Bazley's bounds for two electrons on a 3-sphere

Two electrons on the surface of a 3-sphere in ℝ⁴ have H = −½(∇₁² + ∇₂²) + V, with V = 1/r along the chord r, for unit radius. For a radius of 1 bohr the energy is E hartree. E is the third level of symmetry ¹P°, whose states are functions of r times z₁ + z₂.

Bounds are rounded outwards (lower ones down, upper ones up). Gaps and other percentages come from the printed numbers.

Write the state as f(r) times the free state with orbital momenta 0 and 1. On f, H = 3/2 + K + V, and means ⟨…⟩ have the weight r²(4 − r²)^(3/2) on [0, 2]. Here Krᵏ = ¼k(k + 6) rᵏ − k(k + 1) rᵏ⁻², so Kr² = −6 + 4r² and Kr⁴ = −20r² + 10r⁴. ⟨Krᵏ⟩ = 0 and ⟨r⟩ = μ = (128/35)/π ≈ 1.164105 give ⟨r²⟩ = 3/2, ⟨r³⟩ = (16/9)μ, ⟨r⁴⟩ = 3, ⟨r⁵⟩ = (128/33)μ, ⟨r⁶⟩ = 7, ⟨r⁷⟩ = (4096/429)μ, ⟨r⁸⟩ = 18 and ⟨r⁹⟩ = (32768/1287)μ.

K has eigenfunctions f₀ = 1, f₁ = 1 − (2/3)r² and f₂ = 1 − (5/3)r² + (1/2)r⁴, at 0, 4 and 10, and ⟨f₁²⟩ = ⟨1 − (4/3)r² + (4/9)r⁴⟩ = 1 − 2 + 4/3 = 1/3 and ⟨f₂²⟩ = ⟨1 − (10/3)r² + (34/9)r⁴ − (5/3)r⁶ + (1/4)r⁸⟩ = 1 − 5 + 34/3 − 35/3 + 9/2 = 1/6. If P projects on the first n, Schwarz's inequality gives Bazley's V ≥ P(PV⁻¹P)⁻¹P. K plus this smaller operator is an n × n matrix with all other levels untouched, so its levels are lower bounds. V⁻¹ = r needs
⟨f₀|r|f₀⟩ = ⟨r⟩ = μ
⟨f₀|r|f₁⟩ = ⟨r − (2/3)r³⟩ = μ − (32/27)μ = −(5/27)μ
⟨f₁|r|f₁⟩ = ⟨r − (4/3)r³ + (4/9)r⁵⟩ = μ − (64/27)μ + (512/297)μ = (35/99)μ
⟨f₀|r|f₂⟩ = ⟨r − (5/3)r³ + (1/2)r⁵⟩ = μ − (80/27)μ + (64/33)μ = −(7/297)μ
⟨f₁|r|f₂⟩ = ⟨r − (7/3)r³ + (29/18)r⁵ − (1/3)r⁷⟩ = μ − (112/27)μ + (1856/297)μ − (4096/1287)μ = −(35/429)μ
⟨f₂|r|f₂⟩ = ⟨r − (10/3)r³ + (34/9)r⁵ − (5/3)r⁷ + (1/4)r⁹⟩ = μ − (160/27)μ + (4352/297)μ − (20480/1287)μ + (8192/1287)μ = (7/39)μ.
Normalized, V⁻¹ ≈ [[1.164, −0.3734, −0.06721], [−0.3734, 1.235, −0.4029], [−0.06721, −0.4029, 1.254]], which is inverted before rounding.
For n = 3, inverting and adding K gives [[0.981, 0.351, 0.165], [0.351, 5.030, 0.350], [0.165, 0.350, 10.919]], with third eigenvalue 10.943 < 18, so E − 3/2 ≥ 10.943.

Rayleigh–Ritz in the same functions gives upper bounds. Here are the bounds on E − 3/2, with gaps relative to V's shift of this level, about 1.24.
n | lower | upper | gap
3 | 10.943 | 11.318 | 30%
4 | 11.093 | 11.259 | 13%
8 | 11.204 | 11.242 | 3.1%
16 | 11.2303 | 11.2398 | 0.77%
32 | 11.2371 | 11.2396 | 0.20%
The last step divides the gap by 0.77/0.20 ≈ 3.9 ≈ 2^2.0, and 96% of the rest is the lower bound's, measured from the middle of the final enclosure. Even functions miss the cusp f′(0)/f(0) = 1/2. Inner projections and Rayleigh–Ritz on 8 powers of r, odd ones included (30 ms), give 11.2395121001 ≤ E − 3/2 ≤ 11.2395121018. Altogether 12.7395121001 ≤ E ≤ 12.7395121018.